Proving Temple's hypothesis for ¹A₁, ³B₂ and ¹B₂ in He₂H₂⁴⁺ (triangle with a tail, R = 1.5 bohr)

Two electrons move in the continuum around fixed nuclei: He(1), He(2) and H(1) form an equilateral triangle of side R, and H(2) is a distance R beyond H(1), on the line from the triangle's centre, where R = 1.5. In atomic units Ĥ = h₁ + h₂ + 1/r₁₂, with h = −∇²/2 − 2/r_He(1) − 2/r_He(2) − 1/r_H(1) − 1/r_H(2). Energies omit the nuclear repulsion, 1/1.5 + 2·2/1.5 + 4/1.5 + 2·2/2.898 ≈ 7.380. The point group is C2v, with He(1) at (0, 0.75, −0.68), He(2) at (0, −0.75, −0.68), H(1) at (0, 0, 0.62) and H(2) at (0, 0, 2.12). In each of the sectors ¹A₁ (totally symmetric), ³B₂ (transforming like y) and ¹B₂, the levels are E₀ ≤ E₁ ≤ …, with each multiplet counted once. How much repulsion must a bound on E₁ keep for Temple's inequality to bound E₀?

Bounds are rounded outwards (lower ones and ρ down, upper ones up). Gaps and widths come from the printed numbers, and the gaps are rounded up.

For a normalized ψ of K symmetrized correlated Gaussians, λ = ⟨Ĥ⟩ is an upper bound and r = (Ĥ − λ)ψ is the residual. If λ < ρ ≤ E₁, then (Ĥ − E₀)(Ĥ − ρ) ≥ 0, which gives Temple's E₀ ≥ λ − ‖r‖²/(ρ − λ). Even with half its kinetic energy, h is certified to stay above −7.2. So with T the electrons' kinetic energy and any s > 0, Ĥ + c ≥ (T + s)/2 for c = 14.4 + s/2. Dividing the product by Ĥ + c discounts the residual's short wavelengths, and gives the weighted bound E₀ ≥ λ − μ(ρ + c)/(ρ − λ) for a certified μ ≥ 2⟨r|(T + s)⁻¹|r⟩. Both norms are rounded up far enough to cover the rounding of λ.

The states of h below −0.9 are counted by the eigenvalues above 1 of its Birman–Schwinger kernel. Expanding that in 2024 Sturmians, with a bound on the rest, shows that eigenvalue number 29 is at most 0.96, so there are only 28: 12×a₁ + 7×b₂ + 6×b₁ + 3×a₂. Gaussian orbitals |i⟩ approximate those, and 2×b₁ + 4×a₁ + 2×b₂ + a₂ more, marked °, allow for correlation. Bounds on their residuals prove h ≥ Σ eᵢ|i⟩⟨i| − 0.9(1 − P), where P projects on all 37. These are the main ones used below, with their radius about the centre of charge, their mean inverse distance from each kind of centre (which shows where they sit) and their e:

orbital | √⟨r²⟩ | ⟨1/r_He(1)⟩ | ⟨1/r_H(1)⟩ | ⟨1/r_H(2)⟩ | e
1a₁ | 1.10 | 1.35 | 0.81 | 0.37 | −4.753
1b₂ | 1.30 | 1.45 | 0.66 | 0.35 | −3.799
2a₁ | 1.39 | 0.70 | 1.32 | 0.69 | −3.158
3a₁ | 2.2 | 0.53 | 0.66 | 0.88 | −2.224
2b₂ | 2.1 | 0.57 | 0.64 | 0.49 | −1.944
5a₁ | 2.3 | 0.64 | 0.54 | 0.44 | −1.838
3b₂ | 2.8 | 0.53 | 0.40 | 0.26 | −1.597
9b₂° | 2.8 | 1.05 | 0.51 | 0.30 | −0.204

Without repulsion a configuration has its bare energy, the sum of its e. A state with an electron outside P is only known to lie above −4.753 − 0.9 = −5.653, a ceiling on every bound from these orbitals. Bazley's projection restores part of the repulsion: by Cauchy–Schwarz, 1/r₁₂ is at least the operator that is (Q r₁₂ Q)⁻¹ on a set Q of configurations and 0 elsewhere, so that replacement lowers every level. A bound is set either by an eigenvalue of the matrix inside Q or by something left outside. Q starts from the lowest two configurations. Each later step adds the lowest one outside if that holds the bound down, and otherwise the one that gains most at that step. The first few give a certificate: with their bare energies D on a diagonal and a rounded matrix M ≥ Q r₁₂ Q, completing squares in D + M⁻¹ − x leaves as many negative ones as there are eigenvalues below x. That is done with the exact M⁻¹ and shown rounded, without terms under 0.0005, and rounding M and x can leave it a little below the table's row for the same configurations. The conclusions use each table's last row, and not these short certificates. Each table also shows how far below λ the two bounds on E₀ fall with that ρ, rounded up.

¹A₁ has 16·17/2 (a₁⊗a₁) + 9·10/2 (b₂⊗b₂) + 8·9/2 (b₁⊗b₁) + 4·5/2 (a₂⊗a₂) = 227 configurations. With K = 256 (58 s), λ = −8.5453732, ‖r‖² = 0.0752, s = 2, c = 15.4 and μ = 3.58×10⁻⁶.

added to Q | its bare energy | ρ set by | ρ | ρ − λ | Temple gap | weighted gap
nothing |  | 1a₁ 2a₁ | −7.911 | 0.6343732 | 0.119 | 0.0000423
(1a₁)² | −4.753 − 4.753 = −9.506 | 1a₁ 2a₁ | −7.911 | 0.6343732 | 0.119 | 0.0000423
1a₁ 2a₁ | −4.753 − 3.158 = −7.911 | (1b₂)² | −7.598 | 0.9473732 | 0.0794 | 0.0000295
(1b₂)² | −3.799 − 3.799 = −7.598 | Q's matrix | −7.304 | 1.2413732 | 0.0606 | 0.0000234
1a₁ 3a₁ | −4.753 − 2.224 = −6.977 | Q's matrix | −7.293 | 1.2523732 | 0.0601 | 0.0000232
(2a₁)² | −3.158 − 3.158 = −6.316 | Q's matrix | −7.285 | 1.2603732 | 0.0597 | 0.0000231
1b₂ 2b₂ | −3.799 − 1.944 = −5.743 | Q's matrix | −7.281 | 1.2643732 | 0.0595 | 0.0000230
all 227 |  | Q's matrix | −7.246 | 1.2993732 | 0.0579 | 0.0000225

Dropping the repulsion already gives ρ > λ. For the first three, with x = −7.305:

rows of M | rows of M⁻¹, to four decimals | diagonal of D + M⁻¹ − x
1.241  −0.114  −0.331 | 0.8667  0.0720  0.2035 | −1.3343
−0.114  1.654  −0.100 | 0.0720  0.6131  0.0589 | 0.0071
−0.331  −0.100  1.445 | 0.2035  0.0589  0.7427 | 0.4497

The quadratic form is about −1.334(v₁ − 0.054v₂ − 0.153v₃)² + 0.481(v₃ + 0.145v₂)² + 0.0008v₂². Outside Q nothing is below 1a₁ 3a₁ at −6.977, so E₁ ≥ −7.305, against the table's −7.304.

³B₂ has 16·9 (a₁⊗b₂) + 8·4 (b₁⊗a₂) = 176 configurations. With K = 256 (61 s), λ = −7.8948845, ‖r‖² = 0.0795, s = 5, c = 16.9 and μ = 2.00×10⁻⁶.

added to Q | its bare energy | ρ set by | ρ | ρ − λ | Temple gap | weighted gap
nothing |  | 1b₂ 2a₁ | −6.957 | 0.9378845 | 0.0848 | 0.0000213
1a₁ 1b₂ | −4.753 − 3.799 = −8.552 | 1b₂ 2a₁ | −6.957 | 0.9378845 | 0.0848 | 0.0000213
1b₂ 2a₁ | −3.799 − 3.158 = −6.957 | 1a₁ 2b₂ | −6.697 | 1.1978845 | 0.0664 | 0.0000171
1a₁ 2b₂ | −4.753 − 1.944 = −6.697 | Q's matrix | −6.446 | 1.4488845 | 0.0549 | 0.0000145
1b₂ 3a₁ | −3.799 − 2.224 = −6.023 | Q's matrix | −6.438 | 1.4568845 | 0.0546 | 0.0000144
2a₁ 3b₂ | −3.158 − 1.597 = −4.755 | Q's matrix | −6.433 | 1.4618845 | 0.0544 | 0.0000144
2a₁ 9b₂° | −3.158 − 0.204 = −3.362 | Q's matrix | −6.431 | 1.4638845 | 0.0544 | 0.0000144
all 176 |  | Q's matrix | −6.408 | 1.4868845 | 0.0535 | 0.0000142

Dropping the repulsion already gives ρ > λ. For the first three, with x = −6.447:

rows of M | rows of M⁻¹, to four decimals | diagonal of D + M⁻¹ − x
1.691  −0.033  −0.130 | 0.5941  0.0083  0.0329 | −1.5109
−0.033  1.950  0.104 | 0.0083  0.5142  −0.0226 | 0.0042
−0.130  0.104  2.319 | 0.0329  −0.0226  0.4341 | 0.1841

The quadratic form is about −1.511(v₁ − 0.005v₂ − 0.022v₃)² + 0.185(v₃ − 0.121v₂)² + 0.0015v₂². Outside Q nothing is below 1a₁ 3b₂ at −6.350, so E₁ ≥ −6.447, against the table's −6.446.

¹B₂ has 16·9 (a₁⊗b₂) + 8·4 (b₁⊗a₂) = 176 configurations. With K = 256 (58 s), λ = −7.3662110, ‖r‖² = 0.0942, s = 5, c = 16.9 and μ = 5.56×10⁻⁶.

added to Q | its bare energy | ρ set by | ρ | ρ − λ | Temple gap | weighted gap
nothing |  | 1b₂ 2a₁ | −6.957 | 0.4092110 | 0.231 | 0.0001351
1a₁ 1b₂ | −4.753 − 3.799 = −8.552 | 1b₂ 2a₁ | −6.957 | 0.4092110 | 0.231 | 0.0001351
1b₂ 2a₁ | −3.799 − 3.158 = −6.957 | 1a₁ 2b₂ | −6.697 | 0.6692110 | 0.141 | 0.0000848
1a₁ 2b₂ | −4.753 − 1.944 = −6.697 | Q's matrix | −6.434 | 0.9322110 | 0.102 | 0.0000625
1b₂ 3a₁ | −3.799 − 2.224 = −6.023 | Q's matrix | −6.426 | 0.9402110 | 0.101 | 0.0000620
1b₂ 5a₁ | −3.799 − 1.838 = −5.637 | Q's matrix | −6.422 | 0.9442110 | 0.0998 | 0.0000617
2a₁ 3b₂ | −3.158 − 1.597 = −4.755 | Q's matrix | −6.419 | 0.9472110 | 0.0995 | 0.0000616
all 176 |  | Q's matrix | −6.399 | 0.9672110 | 0.0974 | 0.0000604

Dropping the repulsion already gives ρ > λ. For the first three, with x = −6.435:

rows of M | rows of M⁻¹, to four decimals | diagonal of D + M⁻¹ − x
1.030  −0.174  −0.140 | 0.9980  0.1017  0.0729 | −1.1190
−0.174  1.901  −0.271 | 0.1017  0.5454  0.0706 | 0.0234
−0.140  −0.271  2.296 | 0.0729  0.0706  0.4483 | 0.1863

The quadratic form is about −1.119(v₁ − 0.091v₂ − 0.065v₃)² + 0.191(v₃ + 0.404v₂)² + 0.0015v₂². Outside Q nothing is below 1a₁ 3b₂ at −6.350, so E₁ ≥ −6.435, against the table's −6.434.

Below, E₀ is enclosed by λ and the smallest gap. Separate Ritz calculations bound E₁ from above. The width of E₀'s enclosure is given relative to the ionization energy (the ion's ground energy, from a separate trial function, less this level's upper bound: −4.750 + 8.545 = 3.795 for ¹A₁, −4.750 + 7.894 = 3.144 for ³B₂, −4.750 + 7.366 = 2.616 for ¹B₂).

sector | leading configurations of E₀ → E₁ (uncertified) | E₀ | width | E₁ | E₁ − E₀
¹A₁ | (1a₁)² (96%) → 1a₁ 2a₁ (90%) | [−8.5453957, −8.5453732] | 0.00059% | [−7.246, −7.211] | [1.299, 1.335]
³B₂ | 1a₁ 1b₂ (over 99%) → 1b₂ 2a₁ (95%) | [−7.8948987, −7.8948845] | 0.00045% | [−6.408, −6.390] | [1.486, 1.505]
¹B₂ | 1a₁ 1b₂ (94%) → 1b₂ 2a₁ (72%) | [−7.3662714, −7.3662110] | 0.0023% | [−6.399, −6.379] | [0.967, 0.988]

The second Ritz value of ψ's Gaussians, −6.388 in ³B₂ and −6.363 in ¹B₂, is above E₁ and would be a false ρ. The lowest triplet is ³B₂, as the same methods give ³A₁ ≥ −7.345, ³B₁ ≥ −6.658 and ³A₂ ≥ −5.960.